Boundary terms in a cluster bound for the t–J–V model on a two-dimensional net with hexagons, 8-rings and four sites per cell at n = 7/8

Spin-½ electrons move on an infinite two-dimensional lattice with sites A, B, C and D in each cell, and the operators c are projected so that no site is doubly occupied. Each cell's bonds, with the far end's cell offset in brackets, are of three types:
  α: A–B, A–D
  β: C–D, B–C(1,1)
  γ: B–D(1,0), D–B(1,0)
Coordination numbers are 2 for A and C, and 4 for B and D.

  H = Σ_bonds [−t T_ij + V n_i n_j + J(S_i·S_j − (1/4) n_i n_j)],

with T_ij = Σ_σ (c†_iσ c_jσ + h.c.), n_i = n_i↑ + n_i↓ and S_i the spin at i. Here t = 1, V = 2 and J = 1. There are n = 7/8 electrons per site, or 7/2 per cell, and e is the ground-state energy per site.

Take the cluster A00 B00 C00 D00 D10, with sites numbered 1 to 5 in that order. Sites are named by position, so B10 is site B of cell (1,0). Which equalities between the means of equivalent operators raise its lower bound on e most, starting from equal weights?

Bounds are rounded outwards (lower ones down, upper ones up). Gaps and percentages come from the printed numbers.

Averaging a ground state over the lattice's symmetries keeps its energy and gives equivalent terms equal means. The equivalent sites are B ~ D. So if a cluster operator h has the same total coefficient, for each type of term, as one cell of H − μ Σ n_i, then 4e − 3.5μ = ⟨h⟩, which is at least the lowest level λ of h over all sectors of particle number and Sᶻ. Each bound has its own best μ, and a cluster's means refer to a mixture of the lowest states of h with the right density. The cluster has the bonds α 12 14, β 34, γ 25. Equal weights give
  h = −(T_12 + T_14) − 2(T_25 + T_34) + (S_1·S_2 + S_1·S_4) + 1.75(n_1 n_2 + n_1 n_4) + 2(S_2·S_5 + S_3·S_4) + 3.5(n_2 n_5 + n_3 n_4) − μ[(n_1 + n_3) + (2/3)(n_2 + n_4 + n_5)],
and e ≥ 0.8157 at μ ≈ 8.03. The largest sector has 30 states. Some of the means that should agree are (uncertified)
  T_12 0.228, T_14 0.061;
  S_1·S_2 −0.232, S_1·S_4 −0.199;
  n_1 n_2 0.533, n_1 n_4 0.939;
  n_2 0.563, n_4 0.969, n_5 0.770.

Upper bounds come from trial states. Uncorrelated sites, filled at random, have energy 1029/512. A Fermi sea with one fixed spin direction on each site in a doubled cell (a net spin of 0.06 per site, densities that differ by up to 0.82 on equivalent sites) gives e ≤ 1.3886. Separate strips holding 11/12 of the bonds, in matrix-product states of bond dimension 50, give e ≤ 1.2376. A gap is the distance from a lower bound to 1.2376, relative to the energy 1029/512 − 1.2376 ≈ 0.7722 gained over the uncorrelated sites.

If operators F and G are equivalent in the lattice, a multiple of F − G may be added to h, and the best one forces ⟨F⟩ = ⟨G⟩. For the five types of operator whose means disagree most, among simple ones on up to three orbitals, imposing just the most violated relation gives
  n_4 − n_2, with mean 0.406: e ≥ 0.8413;
  n_1 n_4 − n_1 n_2, with mean 0.406: e ≥ 0.8413;
  n_4 T_12 − n_2 T_14, with mean 0.167: e ≥ 0.8413;
  T_12 − T_14, with mean 0.167: e ≥ 0.8413;
  n_2 S_1·S_4 − n_4 S_1·S_2, with mean 0.120: e ≥ 0.8229.
Each step below makes such trials and keeps the best, reoptimizing all coefficients. An arrow is a translation, and ~ another symmetry.
step | F | G | their sites | ⟨F⟩, ⟨G⟩ before | both after | lower bound | its rise as a share of the starting gap
1 | n_4 | n_2 | D00 ~ B00 | 0.969, 0.563 | 0.757 | 0.8413 | 6.1%
2 | n_5 | n_4 | D10 → D00 | 0.858, 0.757 | 0.787 | 0.8491 | 1.8%
3 | n_2 S_1·S_4 | n_4 S_1·S_2 | B00 A00 D00 ~ D00 A00 B00 | −0.125, −0.224 | −0.182 | 0.8540 | 1.2%
4 | S_1·S_2 | S_1·S_4 | A00 B00 ~ A00 D00 | −0.225, −0.232 | −0.229 | 0.8541 | 0.02%

Step 3 brings in operators that h did not contain. Rounded to three decimals, the final certificate, at μ = 7.62, adds to h
  0.931(n_4 − n_2) + 0.732(n_5 − n_4) + 0.516(n_2 S_1·S_4 − n_4 S_1·S_2) + 0.105(S_1·S_2 − S_1·S_4).
With 0, 1, 2, … electrons the lowest levels are about 0.00, −8.97, −17.03, −22.96, −23.253, −23.253. The proved minimum gives e ≥ [−23.2535 + 7.62 × 3.5]/4 ≥ 0.8541.

Optimizing the weights of H's terms imposes 5 relations and gives 0.8530. Whole families, with S_ij = ½ c†_i σ c_j + h.c. (σ being the Pauli matrices), add to that:
family | more relations | lower bound | share of that gap closed
+ S_k·S_ij | 1 | 0.8541 | 0.3%
+ n_k S_i·S_j | 1 | 0.8541 | 0.3%
+ the families on up to three orbitals together | 3 | 0.8541 | 0.3%
The single families' largest mismatches at the optimized weights are S_2·S_14 −0.027 against S_4·S_12 −0.036; n_2 S_1·S_4 −0.170 against n_4 S_1·S_2 −0.191.
The family n_k T_ij, with one relation, gains next to nothing alone and has no row. The last row took <0.1 s from a warm start, and the four chosen relations reach 100% of its gain over their starting point.

The gap 0.3835 of the best bound splits among the terms of H by the difference of their uncertified means:
term | coefficient per site | mean in the bound | in the best trial state | part of the gap
T_ij on α bonds | −0.5 | 0.187 | 0.090 | 0.049
S_i·S_j on α bonds | 0.5 | −0.229 | −0.328 | −0.050
n_i n_j on α bonds | 0.875 | 0.747 | 0.758 | 0.010
T_ij on β bonds | −0.5 | 0.174 | 0.144 | 0.015
S_i·S_j on β bonds | 0.5 | −0.500 | −0.253 | 0.124
n_i n_j on β bonds | 0.875 | 0.753 | 0.743 | −0.009
T_ij on γ bonds | −0.5 | 0.422 | 0.232 | 0.095
S_i·S_j on γ bonds | 0.5 | −0.416 | −0.086 | 0.165
n_i n_j on γ bonds | 0.875 | 0.578 | 0.561 | −0.015

Result: 0.8541 ≤ e ≤ 1.2376, a gap of 50%. The lower bound comes from step 4, as worked above. The best mean-field energy found, 1.3886, is too high by 0.1510 to 0.5345.